An expectation value from energy bounds for a Hulthén potential with exponential terms

A particle in three dimensions has H = −∇² + V with V = −16/(e^r − 1) + e^(−r) (ħ²/2m = 1). E₀ is its lowest energy. Enclose ⟨1 − e^(−r)⟩₀, the average in the eigenstate of energy E₀.

Bounds are rounded outwards (lower ones down, upper ones up). Gaps and percentages come from the rounded numbers as printed.

The ground state has no node, so work among s states. On u = rψ, with u(0) = 0, H acts as −u″ + Vu. Put z = 1 − e^(−r) ∈ (0, 1), so that z′ = 1 − z and V = −16/z + 17 − z.

If H + λO ≥ e, then E₀ + λ⟨O⟩₀ ≥ e. With an upper bound on E₀, each sign of λ bounds ⟨O⟩₀ from one side. Here O = z. Take u = (1 − z)φ with φ = z e^(−13r/2), so that u′/φ = 1/z − 19/2 + 17z/2. Averaging over the normalized φ², ⟨zⁿ⁺¹⟩/⟨zⁿ⟩ = (n + 3)/(n + 16), so ⟨1/z²⟩ = 105, ⟨1/z⟩ = 15/2, ⟨z⟩ = 3/16, ⟨z²⟩ = 3/68 and ⟨z³⟩ = 5/408. Then
  norm = ⟨1 − 2z + z²⟩ = 1 − 3/8 + 3/68 = 91/136
  kinetic = ⟨1/z² − 19/z + 429/4 − 323z/2 + 289z²/4⟩ = 105 − 285/2 + 429/4 − 969/32 + 51/16 = 1365/32
  potential = ⟨−16/z + 49 − 51z + 19z² − z³⟩ = −120 + 49 − 153/16 + 57/68 − 5/408 = −65065/816
and E₀ ≤ (1365/32 − 65065/816)/(91/136) = −665/12 < −55.4166.

For real W(r), integrating ‖u′ + Wu‖² by parts gives H = A†A + U, with A = d/dr + W and U = V + W′ − W² (it is enough to treat u that vanish near r = 0). As A†A ≥ 0, H ≥ inf U, and a number lies under U if the difference can be written with no negative term.

With λ = 40, V becomes −16/z + 17 + 39z. For W = −1/z + 213/25 + 19z/10,
  W′ = 1/z² − 1/z + 19/10 − 19z/10 and W² = 1/z² − 426/(25z) + 42994/625 + 4047z/125 + 361z²/100
  U = 1/(25z) − 62363/1250 + 1181z/250 − 361z²/100
  z(U + 736/15) = 1/25 − 3089z/3750 + 1181z²/250 − 361z³/100 = (z − 1/10)²(7879/2000 − 361z/100) + 121/200000 + z/3750 + z²/16 ≥ 0
so H + 40O ≥ −736/15 > −49.0667. Hence ⟨O⟩₀ ≥ (−736/15 + 665/12)/40 = 127/800 > 0.1587.

With λ = −40, V becomes −16/z + 17 − 41z. For W = −1/z + 257/30 − 17z/6,
  W′ = 1/z² − 1/z − 17/6 + 17z/6 and W² = 1/z² − 257/(15z) + 71149/900 − 4369z/90 + 289z²/36
  U = 2/(15z) − 58399/900 + 467z/45 − 289z²/36
  z(U + 1567/25) = 2/15 − 1987z/900 + 467z²/45 − 289z³/36 = (z − 1/8)²(2009/240 − 289z/36) + 13/5120 + 199z/19200 ≥ 0
so H − 40O ≥ −1567/25 = −62.68. Hence ⟨O⟩₀ ≤ (−1567/25 + 665/12)/(−40) = 2179/12000 < 0.1816.

So 0.1587 ≤ ⟨1 − e^(−r)⟩₀ ≤ 0.1816, a gap of 27% of the observable's standard deviation (0.0856). Numerically (uncertified) ⟨1 − e^(−r)⟩₀ ≈ 0.16688. On the same scale the lower bound misses it by 9.6%, and the upper by 17%.